Moment bounds for a linear trimer of e_g ions with eight electrons

The cluster has six orbitals and eight electrons, with model parameters in eV:
- ions A and C: orbitals z² and x²−y² at ε = 0, with z² raised by 0.3; U = 3, J = 0.7
- ion B: orbitals z² and x²−y² at ε = −1, with z² raised by 0.3; U = 3, J = 0.7
Each atom has Σ εᵢnᵢ + U Σ nᵢ↑nᵢ↓, plus Kanamori's (U − 5J/2)nᵢnⱼ − 2J Sᵢ·Sⱼ + J(c†ᵢ↑c†ᵢ↓cⱼ↓cⱼ↑ + h.c.) for each pair of its orbitals. The hopping −t Σσ (c†ᵢσ cⱼσ + h.c.) has t = 0.4 for A(z²)–B(z²) and B(z²)–C(z²); t = 0.2 for A(x²−y²)–B(x²−y²) and B(x²−y²)–C(x²−y²).

E(S) is this finite model's lowest energy with total spin S, measured from 9.8 eV, the rounded minimum without hopping. Do high-degree operators on single atoms or bilinears between atoms give the better lower bound?

Bounds are rounded outwards (lower ones down, upper ones up). Gaps and percentages come from the printed numbers, and those marked ≤ are rounded up.

Writing n(s) for n electrons with spin s, the interacting atoms have these lowest energies at and near their fillings:
- A and C: 1(1/2) at 0; 2(0) at 2.538; 2(1) at 1.2; 3(1/2) at 5.8; 4(0) at 11.6
- B: 2(0) at 0.538; 2(1) at −0.8; 3(1/2) at 2.8; 4(0) at 7.6

Without hopping, a lowest state has 2(1) on A, 3(1/2) on B and 3(1/2) on C, at 1.2 + 2.8 + 5.8. With it, numerical eigenvectors give E(0) ≤ −0.5218, E(1) ≤ −0.5009 and E(2) ≤ −0.4495. For certified lower bounds we minimize ⟨H⟩ over symmetric moments that make ⟨X†Y⟩ positive semidefinite for X and Y in one list for the whole cluster, in a state annihilated by Σnᵢ − 8, by the total Sᶻ − S and S⁺, and by operators that lead to an impossible sector. The list always has 1, c, c† and the bilinears within each atom.

One route adds the bilinears between atoms, which gives the D, Q and G conditions. The other makes each interacting atom's density matrix positive, and adds the spin-½ parts of its cubic operators c†cc and quintic ones c†c†ccc, with adjoints, in which just one orbital, a hopping one, appears an odd number of times. For example, with A's orbitals numbered in order, the commutator of c₁↑ with that atom's energy is 0.3c₁↑ + 3n₁↓c₁↑ + 0.9n₂↑c₁↑ + 1.6n₂↓c₁↑ − 0.7S⁻₂c₁↓ + 0.7c†₁↓c₂↓c₂↑. Spin dressing adds Sᶻc↑ + S⁻c↓, with an ion's spin and another atom's hopping electron.

constraints | moments for each S | seconds | E(0) ≥ | E(1) ≥ | E(2) ≥ | gap/|E(0)|
atomic density matrices | 57, 114, 114 | 0.2 | −1.304 | −1.277 | −0.556 | 150%
those + cubic | 133, 266, 266 | 0.6 | −0.740 | −0.695 | −0.4540 | 42%
those + cubic + quintic | 305, 610, 610 | 2.0 | −0.713 | −0.678 | −0.4539 | 37%
DQG | 117, 274, 274 | 0.4 | −0.660 | −0.5881 | −0.4496 | 26%
DQG + atomic density matrices | 123, 284, 284 | 0.9 | −0.5988 | −0.5341 | −0.4496 | 15%
both routes | 347, 732, 732 | 3.6 | −0.5751 | −0.5237 | −0.4496 | 10%
both + spin dressing | 437, 930, 930 | 7.9 | −0.5597 | −0.5208 | −0.4496 | 7.3%

For the singlet, which hopping takes down to −0.522 eV, the atomic route leaves 1.4 times the gap that DQG does. The trial states put the triplet 20.9 meV above the singlet, and the table proves at least 1 meV. These are some uncertified optimal moments for S = 0, each rounded on its own, where a hop is Σσ (c†c + h.c.).

mean of | first row | with cubic | DQG | last row | trial state, symmetrized
electrons in A(z²) | 1.000 | 1.125 | 1.224 | 1.209 | 1.237
electrons in A(x²−y²) | 1.500 | 1.271 | 1.201 | 1.143 | 1.077
electrons in B(z²) | 1.239 | 1.443 | 1.311 | 1.488 | 1.526
electrons in B(x²−y²) | 1.761 | 1.766 | 1.838 | 1.806 | 1.846
spin squared on A | 1.375 | 1.480 | 1.420 | 1.539 | 1.600
spin squared on B | 0.750 | 0.627 | 0.627 | 0.511 | 0.447
hop A(z²)–B(z²) | 1.373 | 0.951 | 0.863 | 0.889 | 0.879
hop A(x²−y²)–B(x²−y²) | 0.691 | 0.691 | 0.434 | 0.569 | 0.507
spin product of A and B | −0.375 | −0.313 | −0.314 | −0.255 | −0.223

Scaling every hopping changes the comparison as follows, leaving out rows with a trial energy above −0.005 eV.

S | factor | E(S) ≤ | with cubic | gap | DQG | gap
0 | 0.25 | −0.0107 | −0.0526 | 392% | −0.181 | 1592%
0 | 0.5 | −0.1029 | −0.252 | 145% | −0.298 | 190%
0 | 2 | −1.5471 | −1.877 | 21% | −1.669 | 7.9%
0 | 4 | −4.1259 | −4.546 | 10% | −4.2083 | 2.0%
1 | 0.25 | −0.0237 | −0.0471 | 99% | −0.160 | 575%
1 | 0.5 | −0.0980 | −0.234 | 139% | −0.248 | 153%
1 | 2 | −1.4675 | −1.745 | 19% | −1.5226 | 3.8%
1 | 4 | −3.8318 | −4.129 | 7.8% | −3.8529 | 0.55%
2 | 0.5 | −0.087270 | −0.0951 | 9.0% | −0.087271 | ≤0.01%
2 | 2 | −1.22634 | −1.2288 | 0.20% | −1.22635 | ≤0.01%
2 | 4 | −2.85951 | −2.8609 | 0.049% | −2.85952 | ≤0.01%